Where Temple's bound loses for ¹Σ⁺, ³Σ⁺ and ³Π in LiHeH⁴⁺ (line, R = 0.8 bohr)

Two electrons move in the continuum around fixed nuclei: He, Li and H lie on a line in that order, with spacing R, where R = 0.8. In atomic units Ĥ = h₁ + h₂ + 1/r₁₂, with h = −∇²/2 − 2/r_He − 3/r_Li − 1/r_H. Energies omit the nuclear repulsion, 3/0.8 + 6/0.8 + 2/1.6 = 12.5. The point group is C∞v, of whose rotations about the z axis only multiples of 45° are used to sort the states. In each of the sectors ¹Σ⁺ (totally symmetric), ³Σ⁺ and ³Π (transforming like x), the levels are E₀ ≤ E₁ ≤ …, with each multiplet counted once. How is a trial function's residual spread over kinetic energy, and what does weighting it gain?

Bounds are rounded outwards (lower ones and ρ down, upper ones up), and gaps and percentages come from the printed numbers. Gaps, w and w·m are rounded up, and shares of ‖r‖² down.

Certified lower bounds on the levels of h include −8.320 (1σ), −4.967 (2σ), −3.450 (1π), −3.276 (3σ), −2.316 (4σ), −2.017 (2π) and −1.688 (3π). Their sums bound the levels of Ĥ, as the repulsion is positive. Bazley's projection, 1/r₁₂ ≥ (Q r₁₂ Q)⁻¹ with Q spanned by the pairs of 43 orbitals, restores part of it:

sector | some low configurations without repulsion | Bazley's E₀ ≥ | Bazley's E₁ ≥
¹Σ⁺ | (1σ)² −16.640, 1σ 2σ −13.287, 1σ 3σ −11.596 | −14.974 | −11.975
³Σ⁺ | 1σ 2σ −13.287, 1σ 3σ −11.596, 1σ 4σ −10.636 | −12.318 | −10.830
³Π | 1σ 1π −11.770, 1σ 2π −10.337, 1σ 3π −10.008 | −10.901 | −9.751

For a normalized ψ of K symmetrized correlated Gaussians, λ = ⟨Ĥ⟩ is an upper bound and r = (Ĥ − λ)ψ is the residual. If λ < ρ ≤ E₁, then (Ĥ − E₀)(Ĥ − ρ) ≥ 0, which gives Temple's E₀ ≥ λ − ‖r‖²/(ρ − λ). Even with half its kinetic energy, h is certified to stay above −13.2. So with T the electrons' kinetic energy and any s > 0, Ĥ + c ≥ (T + s)/2 for c = 26.4 + s/2. Dividing the product by Ĥ + c discounts the residual's short wavelengths, and gives the weighted bound E₀ ≥ λ − μ(ρ + c)/(ρ − λ) for a certified μ ≥ 2⟨r|(T + s)⁻¹|r⟩. Both norms are rounded up far enough to cover the rounding of λ.

Both norms come from m(t) = ⟨r|exp(−tT)|r⟩, in which kinetic energies above about 1/t are damped: ‖r‖² = m(0), and μ must be at least 2∫exp(−st)m(t)dt over t > 0. That integrand is convex, so trapezoids overestimate it, and any μ ≥ Σ w·m will do. The weight w is exp(−st) times the lengths of the intervals beside t, with 2/s for the unbounded one. Each sector's first table has m for several bases, and that sum for the largest, all rounded up. Its second compares some smaller bases' gaps with their error, estimated by the height δ of their λ above the best one.

¹Σ⁺ has ρ = −11.975, s = 5 and c = 28.9:

t | m, K = 16 | m, K = 64 | m, K = 256 | w | w·m
0 | 13.2 | 2.09 | 0.353 | 1.00×10⁻⁶ | 3.53×10⁻⁷
1×10⁻⁶ | not computed | not computed | 0.0179 | 5.00×10⁻⁶ | 8.95×10⁻⁸
5×10⁻⁶ | not computed | not computed | 0.00552 | 1.90×10⁻⁵ | 1.05×10⁻⁷
2×10⁻⁵ | not computed | 0.318 | 0.00213 | 9.50×10⁻⁵ | 2.03×10⁻⁷
0.0001 | 4.99 | 0.116 | 0.000709 | 0.000480 | 3.41×10⁻⁷
0.0005 | 1.80 | 0.0349 | 0.000252 | 0.00190 | 4.79×10⁻⁷
0.002 | 0.660 | 0.0120 | 9.54×10⁻⁵ | 0.00941 | 8.98×10⁻⁷
0.01 | 0.162 | 0.00311 | 2.18×10⁻⁵ | 0.0457 | 9.97×10⁻⁷
0.05 | 0.0299 | 0.000399 | 2.26×10⁻⁶ | 0.148 | 3.35×10⁻⁷
0.2 | 0.00319 | 3.70×10⁻⁵ | 1.92×10⁻⁷ | 0.203 | 3.90×10⁻⁸

The sum is at most 3.84×10⁻⁶. With μ = 3.84×10⁻⁶ and λ = −14.8715412 the gap is 3.84×10⁻⁶·16.925/2.8965412 ≤ 0.0000225, against Temple's 0.353/2.8965412 ≤ 0.122. So E₀ ∈ [−14.8715637, −14.8715412].

K | λ | δ | ‖r‖² | μ | Temple gap/δ | weighted gap/δ
4 | −14.729 | 0.143 | 28.2 | 0.254 | 72 | 11
8 | −14.822 | 0.0495 | 21.3 | 0.113 | 151 | 14
16 | −14.860 | 0.0115 | 13.2 | 0.0259 | 398 | 13
32 | −14.8698 | 0.00174 | 5.49 | 0.00451 | 1090 | 15
64 | −14.87135 | 0.000191 | 2.09 | 0.000516 | 3778 | 16

³Σ⁺ has ρ = −10.83, s = 5 and c = 28.9:

t | m, K = 16 | m, K = 64 | m, K = 256 | w | w·m
0 | 12.4 | 2.76 | 0.393 | 1.00×10⁻⁶ | 3.93×10⁻⁷
1×10⁻⁶ | not computed | not computed | 0.0361 | 5.00×10⁻⁶ | 1.81×10⁻⁷
5×10⁻⁶ | not computed | not computed | 0.0130 | 1.90×10⁻⁵ | 2.47×10⁻⁷
2×10⁻⁵ | not computed | 0.534 | 0.00574 | 9.50×10⁻⁵ | 5.46×10⁻⁷
0.0001 | 6.09 | 0.164 | 0.00194 | 0.000480 | 9.32×10⁻⁷
0.0005 | 2.71 | 0.0589 | 0.000594 | 0.00190 | 1.13×10⁻⁶
0.002 | 0.984 | 0.0223 | 0.000212 | 0.00941 | 2.00×10⁻⁶
0.01 | 0.276 | 0.00552 | 5.17×10⁻⁵ | 0.0457 | 2.37×10⁻⁶
0.05 | 0.0419 | 0.000698 | 6.00×10⁻⁶ | 0.148 | 8.88×10⁻⁷
0.2 | 0.00497 | 7.11×10⁻⁵ | 6.05×10⁻⁷ | 0.203 | 1.23×10⁻⁷

The sum is at most 8.81×10⁻⁶. With μ = 8.81×10⁻⁶ and λ = −12.303993 the gap is 8.81×10⁻⁶·18.07/1.473993 ≤ 0.000109, against Temple's 0.393/1.473993 ≤ 0.267. So E₀ ∈ [−12.304102, −12.303993].

K | λ | δ | ‖r‖² | μ | Temple gap/δ | weighted gap/δ
2 | −11.681 | 0.623 | 34.0 | 0.839 | 64 | 29
4 | −12.027 | 0.277 | 30.2 | 0.468 | 91 | 26
8 | −12.213 | 0.0910 | 21.2 | 0.175 | 168 | 25
16 | −12.286 | 0.0180 | 12.4 | 0.0385 | 473 | 27
32 | −12.3007 | 0.00329 | 6.74 | 0.00768 | 1393 | 29

³Π has ρ = −9.751, s = 5 and c = 28.9 (its Gaussians also reach ³Φ, which Bazley's bound puts above −9.200):

t | m, K = 16 | m, K = 64 | m, K = 256 | w | w·m
0 | 6.86 | 1.47 | 0.466 | 5.00×10⁻⁶ | 2.33×10⁻⁶
5×10⁻⁶ | not computed | not computed | 0.0234 | 2.00×10⁻⁵ | 4.68×10⁻⁷
2×10⁻⁵ | not computed | 0.214 | 0.00950 | 9.50×10⁻⁵ | 9.03×10⁻⁷
0.0001 | 2.27 | 0.0879 | 0.00387 | 0.000480 | 1.86×10⁻⁶
0.0005 | 0.674 | 0.0319 | 0.00154 | 0.00190 | 2.93×10⁻⁶
0.002 | 0.286 | 0.0125 | 0.000613 | 0.00941 | 5.77×10⁻⁶
0.01 | 0.120 | 0.00331 | 0.000177 | 0.0457 | 8.09×10⁻⁶
0.05 | 0.0238 | 0.000497 | 2.75×10⁻⁵ | 0.148 | 4.07×10⁻⁶
0.2 | 0.00302 | 5.72×10⁻⁵ | 2.85×10⁻⁶ | 0.203 | 5.79×10⁻⁷

The sum is at most 2.70×10⁻⁵. With μ = 2.70×10⁻⁵ and λ = −10.888662 the gap is 2.70×10⁻⁵·19.149/1.137662 ≤ 0.000455, against Temple's 0.466/1.137662 ≤ 0.410. So E₀ ∈ [−10.889117, −10.888662].

K | λ | δ | ‖r‖² | μ | Temple gap/δ | weighted gap/δ
1 | −10.129 | 0.760 | 24.1 | 1.09 | 84 | 73
2 | −10.594 | 0.295 | 23.7 | 0.433 | 95 | 33
4 | −10.761 | 0.128 | 18.3 | 0.190 | 142 | 28
8 | −10.854 | 0.0347 | 10.5 | 0.0570 | 274 | 29
32 | −10.8873 | 0.00136 | 2.78 | 0.00306 | 1799 | 38

At most 2.72 m(t) of ‖r‖² can lie at kinetic energies T < 1/t, so the rest lies higher. That share is shown for the largest basis, using a lower bound on its ‖r‖². The table also gives the factors by which the error and the two norms fall as K grows, and the enclosure's width relative to the ionization energy (the ion's ground energy, from a separate trial function, less this level's upper bound: −8.319 + 14.871 = 6.552 for ¹Σ⁺, −8.319 + 12.303 = 3.984 for ³Σ⁺, −8.319 + 10.888 = 2.569 for ³Π).

sector | share of ‖r‖² | K | δ falls by | μ by | ‖r‖² by | width | seconds for the largest basis
¹Σ⁺ | 1 − 2.72·0.0179/0.352 ≥ 86% at T > 1000000 | 16 → 64 | 60 | 50 | 6.3 | 0.00034% | 54
³Σ⁺ | 1 − 2.72·0.0361/0.391 ≥ 74% at T > 1000000 | 8 → 32 | 28 | 23 | 3.1 | 0.0027% | 53
³Π | 1 − 2.72·0.0234/0.463 ≥ 86% at T > 200000 | 4 → 32 | 94 | 62 | 6.6 | 0.018% | 75